Choosing operators to bound an observable: 6 electrons in 5 orbitals of the molecule CH₃FO₂ (SMILES OCOF) with its O3–F bond stretched to 2.35 Å

The molecule CH₃FO₂ (SMILES OCOF, with its heavy atoms numbered from the left), with its O3–F bond stretched from 1.43 to 2.35 Å. Bond lengths in Å: C–H6 1.10. We keep 6 electrons in 5 localized RHF/cc-pVDZ orbitals, and freeze the other 28. Filled in the mean field: 1 = σ(C–H6), 2 = p(F), 3 = σ(O3–F). Empty: 4 = σ*(O3–F), 5 = σ*(C–H6).

Let a_p and b_p remove an up and a down electron from orbital p, and E_pq = a_p†a_q + b_p†b_q. Then H = Σ h_pq E_pq + ½ Σ (pq|rs) (E_pq E_rs − δ_qr E_ps) is defined by these rounded integrals, with h_pq = h_qp and (pq|rs) = (qp|rs) = (rs|pq). Any others are set to zero. That can drop small repulsion integrals, apart from their mean field, which we add to h. With that and the rounding, this H is only a model of the active space. Energies are in millihartree.
h11 = −2168, h22 = −2947, h33 = −2640, h44 = −2112, h55 = −1275, h12 = −1, h13 = 3, h14 = 25, h15 = −94, h23 = −2, h24 = 2, h25 = 11, h34 = 477, h35 = −92, h45 = 139
(11|11) = 680, (11|22) = 147, (11|33) = 205, (11|44) = 300, (11|55) = 621, (22|22) = 897, (22|33) = 621, (22|44) = 394, (22|55) = 150, (33|33) = 585, (33|44) = 467, (33|55) = 199, (44|44) = 579, (44|55) = 275, (55|55) = 623
(13|13) = 12, (14|14) = 33, (15|15) = 146, (23|23) = 30, (24|24) = 13, (34|34) = 217, (35|35) = 8, (45|45) = 12
(11|13) = 31, (11|14) = 76, (11|15) = 10, (11|25) = 2, (11|34) = 82, (11|35) = −27, (11|45) = 27, (22|13) = 5, (22|14) = −24, (22|15) = 18, (22|23) = 2, (22|24) = −2, (22|25) = −7, (22|34) = −254, (22|35) = 51, (22|45) = −33, (33|13) = −11, (33|14) = −39, (33|15) = 24, (33|25) = −4, (33|34) = −137, (33|35) = 37, (33|45) = −23, (44|13) = −37, (44|14) = −62, (44|15) = 39, (44|34) = 78, (44|35) = 13, (55|13) = 31, (55|14) = 71, (55|15) = −11, (55|25) = 2, (55|34) = 66, (55|35) = −29, (55|45) = 23
(13|14) = 17, (13|15) = −11, (13|34) = −25, (14|15) = 3, (14|34) = −20, (14|35) = −4, (14|45) = 7, (15|34) = 8, (15|35) = 17, (15|45) = 32, (23|24) = −20, (23|25) = 3, (24|25) = −2, (25|34) = 3, (34|35) = −28, (34|45) = 20

E₀ is the lowest energy of this finite-basis H for 6 electrons with total spin 0. ⟨H⟩ is linear in the moments γ_pq = ⟨E_pq⟩ and Γ(pq|rs) = ⟨E_pq E_rs⟩ − δ_qr γ_ps, the spin-free one- and two-electron reduced density matrices (RDMs). As H is real, we can take the state to be real, with γ_pq = γ_qp and Γ(pq|rs) = Γ(rs|pq) = Γ(qp|sr). Minimizing ⟨H⟩ over all values of the moments that meet a chosen set of necessary conditions is a semidefinite program, and gives a lower bound (the variational 2-RDM method, or bootstrap).

Our operators are the excitations E_pq, the triplet excitations M_pq = √6 b_p†a_q, the singlet pairs S_pq = b_q a_p + b_p a_q, the triplet pairs T_pq = √6 a_q a_p, the hole pairs S† and T†, and c_p = √2 a_p and c†. The square roots only clear fractions. Averaging a state over all directions of its spin leaves γ and Γ unchanged, so we always do so, for trial states too. Then γ and Γ determine the averages of our operators' products. Normal ordering gives
⟨M_pq†M_rs⟩ = 3δ_pr γ_qs − Γ(qp|rs) − 2Γ(qs|rp)
⟨S_pq†S_rs⟩ = Γ(pr|qs) + Γ(ps|qr)
⟨T_pq†T_rs⟩ = Γ(pr|qs) − Γ(ps|qr)
For holes, add 2δ_pq w_rs + 2δ_rs w_pq − δ_ps w_rq − δ_rq w_ps to each Γ(pq|rs), where w = δ − γ.

The N-representability conditions that we impose are:
- Sum rules, two for the number of electrons and one for the total spin: Σ γ_pp = 6, Σ_r Γ(pq|rr) = 5γ_pq and Σ_r Γ(pr|rq) = −γ_pq.
- Box bounds: 0 ≤ γ_pp ≤ 2, 0 ≤ Γ(pp|qq) ≤ 4, and any other γ is within ±1 and Γ within ±2.
- ⟨A†A⟩ ≥ 0 for each single operator A above.
- The square O†O has ⟨O†O⟩ ≥ 0 for every real combination O of the operators in a chosen basis, so that their moment matrix ⟨A†B⟩ is positive semidefinite. It has a block for each type of operator, and the constant 1 counts as type E. Complete blocks give the P (S, T), Q (S†, T†) and G (E, M) conditions.

This H is small enough to diagonalize, so we do that first. To make a trial state, we take the main kets of the exact lowest state, and optimize and round their amplitudes. This trial state, which we don't normalize, gives an upper bound. In its kets, pq creates the singlet pair a_p†b_q† + a_q†b_p†, and pp creates a_p†b_p†.
ψ = 200|11 22 33⟩ − 109|11 22 44⟩ + 50|11 22 34⟩ + 17|11 22 45⟩ − 17|22 33 55⟩ + 10|22 44 55⟩ + 8|14 22 33⟩ − 7|13 22 44⟩ − 6|11 22 35⟩ + 4|13 22 55⟩ − 4|22 34 55⟩ − 3|11 22 55⟩ + 2|14 22 35⟩ − 2|14 22 55⟩ − 2|15 22 33⟩
Its energy is U ≈ −9678.774, and its correlation energy, counted from its first ket, is 139. The orbitals hold 1.98, 2.00, 1.48, 0.51 and 0.03 electrons. By the gap we mean U minus the lower bound, and by a gain or loss a rise or fall of the lower bound. We also solve with complete blocks beforehand, and use that bound and E₀ to judge our progress and decide when to stop.

We want to bound X = γ15 in the lowest state with this number and spin. It is the density matrix's element between orbitals 1 and 5, and is −0.014 in ψ. That lowest state has ⟨H⟩ ≤ U, so we add that to the conditions, and find the least and the greatest X that they allow. We start from 51 operators, and drop 6 that add little to the energy's bound. That gives this basis:
Block E: all but E12, E22 and E52
Block M: all but M12, M22 and M52

We first find the interval that complete blocks allow, so that we can stop if ours gets nearly as narrow. At each step we look for single operators or groups of up to three that would rule out the solution at either end, and shortlist them by cheap estimates that use ψ. We try each candidate by solving for both ends again, and keep the one that narrows the interval most per operator. Those that we show or work through are picked afterwards: the winner, the best for each end and for the energy, and a sample that favours the better ones. We give each with the lowest eigenvalue that its block would have at each end's solution, and with what it would gain for the energy's own lower bound. The ends are rounded outwards, and their rises and falls follow from the rounded ends. Choices are made before rounding, and ties or very near ties are broken arbitrarily. Gains, losses and computed bounds follow from the rounded gaps, so a very small gain or loss shows as zero. Moments, matrix entries, weights and other diagnostics are each rounded from unrounded values, so they can disagree in the last digits, or show as zero when small. Numbers are computed in floating point unless they are called proved. Proved bounds are also rounded outwards, and the proof rounds U up. By the minimizer we mean the optimal moments, taken near their analytic centre if they aren't unique.

Step 1. Now −0.176 ≤ X ≤ 0.139, and the gap is 14.97. We try 9 candidates, and show 8.
The solution with the greatest X has Γ(23|23) = −0.22 (0.00 in ψ; coefficient 30 in ⟨H⟩, counting every term with this moment), Γ(22|22) = 1.70 (2.00 in ψ), γ22 = 1.85, γ33 = 1.52, γ44 = 0.66, Γ(24|24) = −0.09, Γ(33|33) = 1.38, Γ(34|34) = −0.60 and Γ(44|44) = 0.43. For O = S22† + 0.9 S33† + 0.4 S44†,
⟨O†O⟩ = [4 − 4γ22 + 2Γ(22|22)] + 0.81[4 − 4γ33 + 2Γ(33|33)] + 0.16[4 − 4γ44 + 2Γ(44|44)] + 3.6Γ(23|23) + 1.6Γ(24|24) + 1.44Γ(34|34) = 0.00 + 0.55 + 0.36 − 0.79 − 0.14 − 0.86 = −0.88, against 0.057 in ψ.
add | eigenvalue at the least X | at the greatest | rise of the least X | fall of the greatest | gain for the energy
E12 | −0.10 | −0.067 | 0.001 | 0.001 | 0.02
E52 | −0.0025 | −0.0026 | 0.001 | 0.001 | 0.07
M12 | −0.58 | −0.52 | 0.001 | 0.001 | 0.02
M52 | −0.0091 | −0.0092 | 0.001 | 0.001 | 0.08
S11†, S55† | −0.029 | −0.034 | 0.002 | 0.004 | 0.52
S22†, S33† | −0.23 | −0.22 | 0.019 | 0.016 | 3.08
S22†, S33†, S44† | −0.49 | −0.46 | 0.044 | 0.041 | 6.98
S22†, S34† | −0.19 | −0.18 | 0.025 | 0.023 | 4.19
We keep S22†, S33† and S44†.

Step 2. Now −0.132 ≤ X ≤ 0.098, and the gap is 7.99. We try 19 candidates, and show 9.
The solution with the greatest X has Γ(23|24) = 0.06 (0.00 in ψ; coefficient −40 in ⟨H⟩) and γ34 = 0.11 (0.16 in ψ; coefficient 954 in ⟨H⟩). For A = S22†, B = S34† and C = S33†,
⟨A†A⟩ = 4 − 4γ22 + 2Γ(22|22) = 0.02
⟨A†B⟩ = 2Γ(23|24) = 0.11, ⟨B†B⟩ = 2 − γ33 − γ44 + Γ(33|44) + Γ(34|43) = 0.18
⟨A†C⟩ = 2Γ(23|23) = −0.04, ⟨B†C⟩ = −2γ34 + 2Γ(33|34) = 0.38, ⟨C†C⟩ = 4 − 4γ33 + 2Γ(33|33) = 0.78
So O = A − B + 0.5C has ⟨O†O⟩ = −0.25, against 0.016 in ψ.
add | at the least | at the greatest | rise | fall | energy
M12 | −0.061 | −0.11 | 0.000 | 0.001 | 0.07
M52 | −0.0050 | −0.0049 | 0.001 | 0.001 | 0.14
S11† | −0.16 | −0.20 | 0.002 | 0.004 | 0.31
S23† | −0.0051 | −0.0074 | 0.000 | 0.001 | 0.02
S25† | −0.00061 | −0.000051 | 0.000 | 0.000 | 0.00
S34† | −0.11 | −0.11 | 0.014 | 0.016 | 2.02
S45† | −0.045 | −0.047 | 0.006 | 0.007 | 0.84
T12†, T23†, T24† | −0.037 | −0.043 | 0.003 | 0.005 | 0.59
T23†, T24† | −0.019 | −0.022 | 0.002 | 0.004 | 0.40
We keep S34†, which puts a singlet pair into σ(O3–F) and σ*(O3–F).

Step 3. Now −0.118 ≤ X ≤ 0.082, and the gap is 5.97. We try 20 candidates, and show 6.
The solution with the greatest X has γ33 = 1.504 (1.478 in ψ). For A = S33†, B = S44† and C = S45†,
⟨A†A⟩ = 4 − 4γ33 + 2Γ(33|33) = 0.797
⟨A†B⟩ = 2Γ(34|34) = −1.443, ⟨B†B⟩ = 4 − 4γ44 + 2Γ(44|44) = 2.726
⟨A†C⟩ = 2Γ(34|35) = 0.250, ⟨B†C⟩ = −2γ45 + 2Γ(44|45) = 0.021, ⟨C†C⟩ = 2 − γ44 − γ55 + Γ(44|55) + Γ(45|54) = 1.48
So O = A + 0.53B − 0.2C has ⟨O†O⟩ = −0.012, against 0.0044 in ψ.
add | at the least | at the greatest | rise | fall | energy
S11† | −0.22 | −0.22 | 0.009 | 0.010 | 1.02
S12† | −0.042 | −0.041 | 0.000 | 0.001 | 0.01
S15† | −0.000008 | −0.0030 | 0.000 | 0.001 | 0.00
S25† | −0.00078 | −0.000001 | 0.000 | 0.000 | 0.00
S45† | −0.025 | −0.026 | 0.004 | 0.005 | 0.52
T34†, T35† | −0.019 | −0.020 | 0.003 | 0.004 | 0.36
We keep S11†, which puts a singlet pair into σ(C–H6).

Step 4. Now −0.109 ≤ X ≤ 0.072, and the gap is 4.95. We try 20 candidates, and show 10.
The solution with the greatest X has Γ(12|42) = 0.041 (0.00 in ψ; coefficient 0 in ⟨H⟩), γ22 = 1.981, γ44 = 0.523, Γ(11|22) = 3.88, Γ(12|21) = −1.93, Γ(22|44) = 1.024 and Γ(24|42) = −0.50. For O = M24 + 0.7 M12,
⟨O†O⟩ = [3γ44 − 2Γ(22|44) − Γ(24|42)] + 0.49[3γ22 − 2Γ(11|22) − Γ(12|21)] − 4.2Γ(12|42) = 0.021 + 0.055 − 0.172 = −0.096, against 0.029 in ψ.
add | at the least | at the greatest | rise | fall | energy
E12 | −0.0060 | −0.022 | 0.000 | 0.000 | 0.03
M12 | −0.018 | −0.075 | 0.000 | 0.000 | 0.02
S11, S55 | −0.0057 | −0.0034 | 0.001 | 0.000 | 0.12
S12† | −0.024 | −0.021 | 0.000 | 0.000 | 0.01
S15† | −0.015 | −0.0024 | 0.002 | 0.000 | 0.06
S25† | −0.0027 | −0.0020 | 0.000 | 0.000 | 0.02
S45† | −0.025 | −0.025 | 0.004 | 0.004 | 0.43
S55† | −0.037 | −0.040 | 0.006 | 0.009 | 0.83
T12†, T24† | −0.023 | −0.023 | 0.002 | 0.002 | 0.24
T34†, T35† | −0.018 | −0.019 | 0.003 | 0.003 | 0.33
We keep S55†, which puts a singlet pair into σ*(C–H6).

Step 5. Now −0.103 ≤ X ≤ 0.063, and the gap is 4.12. We try 17 candidates, and show 5.
The solution with the greatest X has Γ(22|22) = 1.96 (2.00 in ψ) and γ33 = 1.500 (1.478 in ψ). For A = S22†, B = S33†, C = S44† and D = S45†,
⟨A†A⟩ = 4 − 4γ22 + 2Γ(22|22) = 0.001
⟨A†B⟩ = 2Γ(23|23) = 0.017, ⟨B†B⟩ = 4 − 4γ33 + 2Γ(33|33) = 0.803
⟨A†C⟩ = 2Γ(24|24) = −0.035, ⟨B†C⟩ = 2Γ(34|34) = −1.428, ⟨C†C⟩ = 4 − 4γ44 + 2Γ(44|44) = 2.71
⟨A†D⟩ = 2Γ(24|25) = 0.096, ⟨B†D⟩ = 2Γ(34|35) = 0.248, ⟨C†D⟩ = −2γ45 + 2Γ(44|45) = 0.02, ⟨D†D⟩ = 2 − γ44 − γ55 + Γ(44|55) + Γ(45|54) = 1.48
So O = A + 0.7B + 0.4C − 0.2D has ⟨O†O⟩ = −0.028, against 0.012 in ψ.
add | at the least | at the greatest | rise | fall | energy
M12 | −0.011 | −0.042 | 0.001 | 0.000 | 0.01
M52 | −0.0035 | −0.0035 | 0.001 | 0.000 | 0.09
S24† | −0.014 | −0.015 | 0.001 | 0.000 | 0.02
S45† | −0.023 | −0.023 | 0.004 | 0.003 | 0.34
T23†, T24† | −0.022 | −0.023 | 0.005 | 0.005 | 0.51
We keep S45†, which puts a singlet pair into σ*(O3–F) and σ*(C–H6).

Step 6. Now −0.099 ≤ X ≤ 0.060, and the gap is 3.78. We try 17 candidates, and show 8.
The solution with the greatest X has Γ(12|32) = −0.033 (0.000 in ψ; coefficient 0 in ⟨H⟩), Γ(22|22) = 1.968 (2.000 in ψ), γ11 = 1.96, γ22 = 1.981, γ33 = 1.50, Γ(11|33) = 2.95 and Γ(13|31) = −1.47. For O = S13† + S22†,
⟨O†O⟩ = [2 − γ11 − γ33 + Γ(11|33) + Γ(13|31)] + [4 − 4γ22 + 2Γ(22|22)] + 4Γ(12|32) = 0.020 + 0.012 − 0.132 = −0.100, against 0.009 in ψ.
add | at the least | at the greatest | rise | fall | energy
E12 | −0.012 | −0.015 | 0.000 | 0.000 | 0.03
S13† | −0.048 | −0.058 | 0.000 | 0.000 | 0.04
S14† | −0.041 | −0.038 | 0.001 | 0.001 | 0.10
S23† | −0.022 | −0.019 | 0.000 | 0.000 | 0.04
S25† | −0.000041 | −0.000006 | 0.000 | 0.000 | 0.00
T23†, T24† | −0.022 | −0.024 | 0.005 | 0.007 | 0.58
S35† | −0.014 | −0.013 | 0.003 | 0.003 | 0.29
T14, T15, T35 | −0.0090 | −0.011 | 0.005 | 0.007 | 0.57
We keep T23† and T24†.

Step 7. Now −0.0932 ≤ X ≤ 0.0527, and the gap is 3.20. We try 21 candidates, and show 9.
The solution with the greatest X has Γ(22|22) = 1.982 (2.000 in ψ) and Γ(23|25) = −0.030 (0.000 in ψ; coefficient 6 in ⟨H⟩). For A = S22† and B = S35†,
⟨A†A⟩ = 4 − 4γ22 + 2Γ(22|22) = 0.0019
⟨A†B⟩ = 2Γ(23|25) = −0.060, ⟨B†B⟩ = 2 − γ33 − γ55 + Γ(33|55) + Γ(35|53) = 0.49
So O = A + 0.1B has ⟨O†O⟩ = −0.0052, against 0.0051 in ψ.
add | at the least | at the greatest | rise | fall | energy
E12 | −0.0024 | −0.0078 | 0.0002 | 0.0001 | 0.00
E52 | −0.00082 | −0.00088 | 0.0013 | 0.0013 | 0.11
M52 | −0.0024 | −0.0024 | 0.0007 | 0.0007 | 0.05
S14† | −0.016 | −0.033 | 0.0004 | 0.0002 | 0.02
S24† | −0.0020 | −0.0024 | 0.0001 | 0.0001 | 0.01
S35† | −0.018 | −0.018 | 0.0039 | 0.0041 | 0.34
T34†, T35† | −0.015 | −0.016 | 0.0047 | 0.0047 | 0.40
T35† | −0.0020 | −0.0017 | 0.0007 | 0.0007 | 0.06
T45† | −0.0016 | −0.0014 | 0.0007 | 0.0006 | 0.05
We keep S35†, which puts a singlet pair into σ(O3–F) and σ*(C–H6).

Step 8. Now −0.0893 ≤ X ≤ 0.0486, and the gap is 2.862. We try 20 candidates, and show 10.
The solution with the greatest X has Γ(11|45) = −0.161 (−0.152 in ψ; coefficient 54 in ⟨H⟩) and Γ(14|51) = 0.082 (0.074 in ψ; coefficient 6 in ⟨H⟩). For A = T15 and B = T14,
⟨A†A⟩ = Γ(11|55) − Γ(15|51) = 0.032
⟨A†B⟩ = Γ(11|45) − Γ(14|51) = −0.243, ⟨B†B⟩ = Γ(11|44) − Γ(14|41) = 1.48
So O = A + 0.16B has ⟨O†O⟩ = −0.0079, against 0.0035 in ψ.
add | at the least | at the greatest | rise | fall | energy
M52 | −0.0043 | −0.0045 | 0.0005 | 0.0006 | 0.049
S34, S44, S55 | −0.030 | −0.033 | 0.0004 | 0.0007 | 0.048
S12† | −0.026 | −0.021 | 0.0001 | 0.0001 | 0.011
S13† | −0.025 | −0.021 | 0.0002 | 0.0003 | 0.024
S15† | −0.0053 | −0.0069 | 0.0004 | 0.0008 | 0.051
T12, T14, T15 | −0.0093 | −0.0092 | 0.0052 | 0.0053 | 0.427
T14, T15 | −0.0072 | −0.0073 | 0.0041 | 0.0041 | 0.341
T12† | −0.0040 | −0.0052 | 0.0002 | 0.0002 | 0.020
T25† | −0.0011 | −0.0015 | 0.0002 | 0.0004 | 0.026
T35† | −0.0027 | −0.0021 | 0.0008 | 0.0007 | 0.069
We keep T14 and T15.

Step 9. Now −0.0852 ≤ X ≤ 0.0445, and the gap is 2.521. We try 21 candidates, and show 9.
The solution with the least X has Γ(11|45) = −0.164 (−0.152 in ψ; coefficient 54 in ⟨H⟩) and Γ(15|51) = −0.008 (−0.012 in ψ; coefficient 146 in ⟨H⟩). For A = T15, B = T14 and C = T25,
⟨A†A⟩ = Γ(11|55) − Γ(15|51) = 0.03826
⟨A†B⟩ = Γ(11|45) − Γ(14|51) = −0.2395, ⟨B†B⟩ = Γ(11|44) − Γ(14|41) = 1.499
⟨A†C⟩ = Γ(12|55) − Γ(15|52) = −0.0077, ⟨B†C⟩ = Γ(12|45) − Γ(15|42) = 0.003, ⟨C†C⟩ = Γ(22|55) − Γ(25|52) = 0.090
So O = A + 0.16B + 0.1C has ⟨O†O⟩ = −0.00055, against 0.0043 in ψ.
add | at the least | at the greatest | rise | fall | energy
E52 | −0.0014 | −0.0015 | 0.0018 | 0.0020 | 0.147
M52 | −0.0037 | −0.0040 | 0.0004 | 0.0005 | 0.033
S34, S44, S55 | −0.035 | −0.037 | 0.0007 | 0.0011 | 0.067
S23† | −0.0060 | −0.0076 | 0.0004 | 0.0006 | 0.039
T12, T35 | −0.0046 | −0.0055 | 0.0021 | 0.0032 | 0.221
T12, T35, T45 | −0.0057 | −0.0069 | 0.0032 | 0.0046 | 0.309
T25 | −0.00057 | −0.000036 | 0.0001 | 0.0000 | 0.002
T35 | −0.0012 | −0.0023 | 0.0010 | 0.0020 | 0.130
T35† | −0.0040 | −0.0036 | 0.0014 | 0.0015 | 0.111
We keep E52, which moves an electron from p(F) to σ*(C–H6).

Step 10. Now −0.0834 ≤ X ≤ 0.0425, and the gap is 2.374. We try 21 candidates, and show 7.
The solution with the greatest X has Γ(11|45) = −0.161 (−0.152 in ψ; coefficient 54 in ⟨H⟩) and Γ(14|51) = 0.081 (0.074 in ψ; coefficient 6 in ⟨H⟩). For A = T15, B = T35 and C = T14,
⟨A†A⟩ = Γ(11|55) − Γ(15|51) = 0.0397
⟨A†B⟩ = Γ(13|55) − Γ(15|53) = −0.0112, ⟨B†B⟩ = Γ(33|55) − Γ(35|53) = 0.037
⟨A†C⟩ = Γ(11|45) − Γ(14|51) = −0.2425, ⟨B†C⟩ = Γ(13|45) − Γ(15|43) = 0.010, ⟨C†C⟩ = Γ(11|44) − Γ(14|41) = 1.48
So O = A + 0.2B + 0.16C has ⟨O†O⟩ = −0.0024, against 0.0025 in ψ.
add | at the least | at the greatest | rise | fall | energy
E12 | −0.019 | −0.030 | 0.0001 | 0.0001 | 0.005
S11, S34, S55 | −0.013 | −0.012 | 0.0011 | 0.0007 | 0.067
S34, S44, S55 | −0.039 | −0.040 | 0.0009 | 0.0012 | 0.079
T13, T35 | −0.0020 | −0.0022 | 0.0019 | 0.0020 | 0.149
T13, T35, T45 | −0.0036 | −0.0038 | 0.0035 | 0.0035 | 0.260
T35 | −0.0013 | −0.0022 | 0.0011 | 0.0020 | 0.136
T25† | −0.0025 | −0.0031 | 0.0004 | 0.0005 | 0.032
We keep T35, which takes a triplet pair from σ(O3–F) and σ*(C–H6).

Step 11. Now −0.0823 ≤ X ≤ 0.0405, and the gap is 2.238. We try 22 candidates, and show 8.
The solution with the greatest X has Γ(11|45) = −0.162 (−0.152 in ψ; coefficient 54 in ⟨H⟩) and Γ(14|51) = 0.082 (0.074 in ψ; coefficient 6 in ⟨H⟩). For A = T15, B = T45 and C = T14,
⟨A†A⟩ = Γ(11|55) − Γ(15|51) = 0.04115
⟨A†B⟩ = Γ(14|55) − Γ(15|54) = −0.00425, ⟨B†B⟩ = Γ(44|55) − Γ(45|54) = 0.0309
⟨A†C⟩ = Γ(11|45) − Γ(14|51) = −0.2439, ⟨B†C⟩ = Γ(14|45) − Γ(15|44) = −0.0131, ⟨C†C⟩ = Γ(11|44) − Γ(14|41) = 1.483
So O = A + 0.2B + 0.17C has ⟨O†O⟩ = −0.00027, against 0.0032 in ψ.
add | at the least | at the greatest | rise | fall | energy
M12 | −0.031 | −0.043 | 0.0001 | 0.0001 | 0.002
M52 | −0.0018 | −0.0015 | 0.0001 | 0.0001 | 0.007
S14† | −0.014 | −0.020 | 0.0002 | 0.0001 | 0.007
T13, T45 | −0.0023 | −0.0016 | 0.0024 | 0.0015 | 0.124
T45 | −0.0012 | −0.0016 | 0.0012 | 0.0015 | 0.094
T12† | −0.0032 | −0.0046 | 0.0002 | 0.0002 | 0.011
T34† | −0.0013 | −0.0013 | 0.0004 | 0.0004 | 0.025
T34†, T35† | −0.0074 | −0.0086 | 0.0013 | 0.0013 | 0.087
We keep T45, which takes a triplet pair from σ*(O3–F) and σ*(C–H6).

Step 12. Now −0.0811 ≤ X ≤ 0.0390, and the gap is 2.144. We try 21 candidates, and show 9.
The solution with the greatest X has γ14 = 0.045 (0.065 in ψ; coefficient 50 in ⟨H⟩). For A = T12† and B = T24†,
⟨A†A⟩ = 6 − 3γ11 − 3γ22 + Γ(11|22) − Γ(12|21) = 0.0046
⟨A†B⟩ = 3γ14 + Γ(12|24) − Γ(14|22) = −0.0073, ⟨B†B⟩ = 6 − 3γ22 − 3γ44 + Γ(22|44) − Γ(24|42) = 0.0061
So O = A + 0.9B has ⟨O†O⟩ = −0.0036, against 0 in ψ.
add | at the least | at the greatest | rise | fall | energy
E12 | −0.011 | −0.011 | 0.0000 | 0.0001 | 0.002
S11, S23, S55 | −0.0051 | −0.0037 | 0.0004 | 0.0003 | 0.025
S33, S44, S55 | −0.039 | −0.042 | 0.0003 | 0.0005 | 0.028
S12† | −0.010 | −0.0094 | 0.0001 | 0.0002 | 0.008
S15† | −0.034 | −0.036 | 0.0004 | 0.0007 | 0.035
T13 | −0.0011 | −0.000010 | 0.0012 | 0.0000 | 0.030
T12† | −0.0018 | −0.0024 | 0.0001 | 0.0001 | 0.008
T34† | −0.0014 | −0.0012 | 0.0003 | 0.0004 | 0.025
T35† | −0.0015 | −0.0012 | 0.0005 | 0.0005 | 0.037
We keep T13, which takes a triplet pair from σ(C–H6) and σ(O3–F).

Step 13. Now −0.0799 ≤ X ≤ 0.0390, and the gap is 2.114. We try 20 candidates, and show 7.
The solution with the least X has Γ(12|52) = −0.017 (0.000 in ψ; coefficient 0 in ⟨H⟩), Γ(22|22) = 1.988 (2.000 in ψ), γ11 = 1.973, γ22 = 1.994, γ55 = 0.034, Γ(11|55) = 0.030 and Γ(15|51) = −0.010. For O = S22† + 0.8 S15†,
⟨O†O⟩ = [4 − 4γ22 + 2Γ(22|22)] + 0.64[2 − γ11 − γ55 + Γ(11|55) + Γ(15|51)] + 3.2Γ(12|52) = 0.000 + 0.008 − 0.054 = −0.046, against 0.0027 in ψ.
add | at the least | at the greatest | rise | fall | energy
S11, S34, S55 | −0.0090 | −0.0094 | 0.0007 | 0.0006 | 0.043
S33, S44, S55 | −0.042 | −0.041 | 0.0004 | 0.0005 | 0.031
S12† | −0.015 | −0.0094 | 0.0001 | 0.0002 | 0.009
S14† | −0.013 | −0.019 | 0.0003 | 0.0004 | 0.025
S15† | −0.035 | −0.036 | 0.0003 | 0.0008 | 0.037
T34† | −0.0014 | −0.0012 | 0.0003 | 0.0004 | 0.026
T35† | −0.0015 | −0.0012 | 0.0005 | 0.0005 | 0.037
We keep S15†, which puts a singlet pair into σ(C–H6) and σ*(C–H6).

Step 14. Now −0.0796 ≤ X ≤ 0.0382, and the gap is 2.077. We try 20 candidates, and show 10.
The solution with the least X has γ34 = 0.150 (0.155 in ψ; coefficient 954 in ⟨H⟩) and Γ(12|42) = 0.007 (0.000 in ψ; coefficient 0 in ⟨H⟩). For A = M24, B = M23 and C = M12,
⟨A†A⟩ = 3γ44 − 2Γ(22|44) − Γ(24|42) = 0.007
⟨A†B⟩ = 3γ34 − 2Γ(22|34) − Γ(23|42) = −0.011, ⟨B†B⟩ = 3γ33 − 2Γ(22|33) − Γ(23|32) = 0.022
⟨A†C⟩ = −3Γ(12|42) = −0.022, ⟨B†C⟩ = −3Γ(12|32) = −0.020, ⟨C†C⟩ = 3γ22 − 2Γ(11|22) − Γ(12|21) = 0.07
So O = A + 0.6B + 0.4C has ⟨O†O⟩ = −0.014, against 0.0093 in ψ.
add | at the least | at the greatest | rise | fall | energy
M12 | −0.011 | −0.011 | 0.0001 | 0.0000 | 0.003
M52 | −0.0013 | −0.0012 | 0.0001 | 0.0001 | 0.007
S11, S23, S55 | −0.0050 | −0.0040 | 0.0005 | 0.0002 | 0.025
S34, S44, S55 | −0.035 | −0.036 | 0.0006 | 0.0008 | 0.048
S14† | −0.012 | −0.012 | 0.0010 | 0.0009 | 0.068
T34 | −0.00054 | −0.000090 | 0.0002 | 0.0000 | 0.006
T12† | −0.0017 | −0.0024 | 0.0001 | 0.0000 | 0.005
T12†, T34†, T35† | −0.030 | −0.028 | 0.0015 | 0.0015 | 0.108
T34† | −0.0013 | −0.0011 | 0.0003 | 0.0002 | 0.020
T45† | −0.00013 | −0.00016 | 0.0001 | 0.0001 | 0.005
We keep S14†, which puts a singlet pair into σ(C–H6) and σ*(O3–F).

We have added 18 operators. We stop here to keep the program small. A greedy search for the energy's bound, in which we allow larger groups, would have added S11†, S15†, S22†, S23†, S24†, S25†, S33†, S34†, S35†, S44†, S45†, S55†, T14†, T23†, T24†, T25†, T34† and T35† instead.
basis | least X | greatest X | energy's gap
chosen for X | −0.079 | 0.038 | 2.009
chosen for the energy | −0.074 | 0.031 | 1.630
complete | −0.064 | 0.020 | 1.034

For a proof, we bound H + fX from below with our basis, where 1/|f| is about the multiplier of the energy condition at each end. The certificates, rounded to rational numbers and verified in exact arithmetic, prove that in every state with this number and spin:
⟨H⟩ + 70X ≥ −9684.28, so ⟨H⟩ ≤ −9678.77 gives X ≥ −0.079.
⟨H⟩ − 69X ≥ −9681.35, so ⟨H⟩ ≤ −9678.77 gives X ≤ 0.038.
So we have proved −0.079 ≤ X ≤ 0.038 in the lowest state of this H with this number and spin. The exact state from our earlier diagonalization has X ≈ −0.023.